4-state Potts model on the rock-salt lattice, with J₁, J₂ and J₂′

The infinite rock-salt lattice consists of the integer points (x, y, z), of type A where x + y + z is even and B where it is odd, with metric R² = x² + y² + z². Each site has one of 4 colours s, and H = Σ J δ(sᵢ, sⱼ), counting each pair once, with couplings labelled by symmetry class.

class | R² | example | pairs per site
1 | 1 | (0,0,0) to (1,0,0), A–B | 3
2 | 2 | (0,0,0) to (1,1,0), A–A | 3
2′ | 2 | (1,0,0) to (0,1,0), B–B | 3

Bound the ground-state energy per site, E₀, for (J₁, J₂, J₂′) = (−10, 4, 9), (−3, 2, −1) and (3, −1, 1).

With spatial averages P = ⟨δ(sᵢ, sⱼ)⟩, the energy per site is E = 3J₁P₁ + 3J₂P₂ + 3J₂′P₂′. An inequality that holds in every state of a small cluster can be averaged over all the cluster's symmetry images. That makes it a linear constraint on these moments in any configuration, periodic or not. Below, a, b, c, … are the values on a cluster's sites, in order, and brackets give the classes of their pairs. Each step adds a constraint that the last optimum violates, and minimizes E again. The steps were picked from a wider search, with the final certificate known.

For (−10, 4, 9), E = −30P₁ + 12P₂ + 27P₂′. Term by term, E ≥ −30 at the moments (P₁, P₂, P₂′) = (1, 0, 0).
On the right triangle a (0,0,0), b (1,0,0), c (0,1,0) [ab, ac in class 1; bc in 2′], weights −1, 1, 1 give ⟨Σ N²⟩ = 3 − 4P₁ + 2P₂′ ≥ 1, or L₁ = 1 − 2P₁ + P₂′ ≥ 0. Here N is the total weight of the sites of one colour, and 4 integers with a given sum have the least Σ N² when as equal as possible. It was −1 at the last optimum; now linear programming gives E ≥ −15 at (1/2, 0, 0).
On the tetrahedron a (0,0,0), b (1,0,0), c (0,1,0), d (0,0,1) [ab, ac, ad in 1; bc, bd, cd in 2′], weights −1, 1, 1, 1 give ⟨Σ N²⟩ = 4 − 6P₁ + 6P₂′ ≥ 1+1, or L₂ = 1 − 3P₁ + 3P₂′ ≥ 0. It was −1/2; now E ≥ −11 at (2/3, 0, 1/3).
On (0,0,0), (1,0,0), (1,1,0) [ab, bc in 1; ac in 2], weights 1, −1, 1 give ⟨Σ N²⟩ = 3 − 4P₁ + 2P₂ ≥ 1, or L₃ = 1 − 2P₁ + P₂ ≥ 0. It was −1/3; now E ≥ −21/2 at (1/2, 0, 1/6).
On the tetrahedron a (0,0,0), b (1,0,0), c (1,1,0), d (1,0,1) [ab, bc, bd in 1; ac, ad, cd in 2], weights 1, −1, 1, 1 give ⟨Σ N²⟩ = 4 − 6P₁ + 6P₂ ≥ 1+1, or L₄ = 1 − 3P₁ + 3P₂ ≥ 0. It was −1/2; now E ≥ −10 at (1/3, 0, 0).
The certificate is E + 10 = 9L₂ + L₄ + 9P₂, in which no term is negative. From above, a search of periodic cells suggests colour 1 at (0,0,0), (1,0,0); colour 2 at (0,1,0), (0,1,1); colour 3 at (0,0,1), (1,0,1); otherwise colour 4, with periods (2,0,0), (0,2,0), (0,0,2) (8-site cell). Per cell 8 of 24, 0 of 24 and 0 of 24 pairs are alike, which matches the optimum, so E₀ = −10.
Relative to the ordering energy (a uniformly random configuration’s energy minus this one’s), 9/4 + 10 = 49/4, the gap went 163%, 41%, 8.2%, 4.1%, 0, and dropping one constraint reopens it to 24% (L₂) or 4.1% (L₄). For general couplings the multipliers are J₂′ on L₂, −J₁ − J₂′ on L₄ and 3J₁ + 3J₂ + 3J₂′ on P₂. Varying J₂ alone, the proof holds for J₂ ≥ 1. Below 1 the structure is beaten by colour 1 where y ≡ 0 mod 2; otherwise colour 2 (4-site cell), with moments (2/3, 1/3, 1/3).

For (−3, 2, −1), E = −9P₁ + 6P₂ − 3P₂′. With L₁ to L₄, E ≥ −7 at (2/3, 1/3, 1).
On (0,0,0), (1,0,0), (1,1,1) [ab in 1; bc in 2′; ac in a further class 3, with R² = 3], weights 1, −1, 1 give ⟨Σ N²⟩ = 3 − 2P₁ − 2P₂′ + 2P₃ ≥ 1, or 1 − P₁ − P₂′ + P₃ ≥ 0. On a (0,0,0), b (1,0,0), c (0,1,0), d (1,1,0), e (1,0,1), f (0,1,1) [ab, ac, bd, be, cd, cf in 1; ad, ae, af, de, df, ef in 2; bc in 2′; bf, ce in 3], weights 1, −1, −1, 1, 1, 1 give ⟨Σ N²⟩ = 6 − 12P₁ + 12P₂ + 2P₂′ − 4P₃ ≥ 1+1, or 2 − 6P₁ + 6P₂ + P₂′ − 2P₃ ≥ 0. Adding these two with weights 2 and 1 cancels P₃ and leaves L₅ = 4 − 8P₁ + 6P₂ − P₂′ ≥ 0. It was −1/3; now E ≥ −27/4 at (3/4, 1/2, 1).
The certificate is E + 27/4 = (3/2)L₃ + (3/4)L₅ + (9/4)(1 − P₂′). Take colour 1 at (0,0,0); otherwise colour 2, with periods (2,0,0), (0,2,0), (0,0,2) (8-site cell). Per cell 18 of 24, 12 of 24 and 24 of 24 pairs are alike, which matches the optimum, so E₀ = −27/4.
Relative to the ordering energy, −3/2 + 27/4 = 21/4, the gap went 4.8%, 0, and dropping one constraint reopens it to 4.8% (L₃) or 4.8% (L₅). In this structure (0,0,0) and its periodic copies can each change at no cost, and no two share a term, so the residual entropy is at least (1/8) ln 3 per site.

For (3, −1, 1), E = 9P₁ − 3P₂ + 3P₂′. With L₁ to L₅, E ≥ −3 at (0, 1, 0).
On a (0,0,0), b (1,0,0), c (0,1,0), d (1,1,0), e (0,0,1), f (1,1,1) [ab, ac, ae, bd, cd, df in 1; ad in 2; bc, be, bf, ce, cf, ef in 2′; af, de in 3], weights −1, 1, 1, 2, 1, 2 give ⟨Σ N²⟩ = 12 + 10P₁ − 4P₂ + 18P₂′ ≥ 4+4+1+1, or L₆ = 1 + 5P₁ − 2P₂ + 9P₂′ ≥ 0. It was −1; now E ≥ −8/3 at (0, 1, 1/9).
On (0,0,0), (1,1,0), (0,0,1) [ac in 1; ab in 2; bc in 3], weights 1, −1, 1 give ⟨Σ N²⟩ = 3 + 2P₁ − 2P₂ − 2P₃ ≥ 1, or 1 + P₁ − P₂ − P₃ ≥ 0. On a (0,0,0), b (1,0,0), c (0,1,0), d (0,0,1), e (1,1,1) [ab, ac, ad in 1; bc, bd, be, cd, ce, de in 2′; ae in 3], unit weights give ⟨Σ N²⟩ = 5 + 6P₁ + 12P₂′ + 2P₃ ≥ 4+1+1+1, or −1 + 3P₁ + 6P₂′ + P₃ ≥ 0. Adding these two cancels P₃ and leaves L₇ = 4P₁ − P₂ + 6P₂′ ≥ 0. It was −1/3; now E ≥ −5/2 at (0, 1, 1/6).
The certificate is E + 5/2 = (1/2)L₇ + 7P₁ + (5/2)(1 − P₂). Take colour 1 where x + 3y − z ≡ 1 mod 6; colour 2 for 3; colour 3 for 5; otherwise colour 4 (6-site cell). Per cell 0 of 18, 18 of 18 and 3 of 18 pairs are alike, which matches the optimum, so E₀ = −5/2.
Relative to the ordering energy, 9/4 + 5/2 = 19/4, the gap went 11%, 3.5%, 0, and dropping one constraint reopens it to 3.5% (L₇). As P₂′ = 1/6 + (1/6)L₇ − (2/3)P₁ − (1/6)(1 − P₂), any configuration within ε of E₀ has 1/6 − (2/21)ε ≤ P₂′ ≤ 1/6 + (1/3)ε.

The searches whose results were kept took 0.09 s, with candidate clusters and inequalities already listed.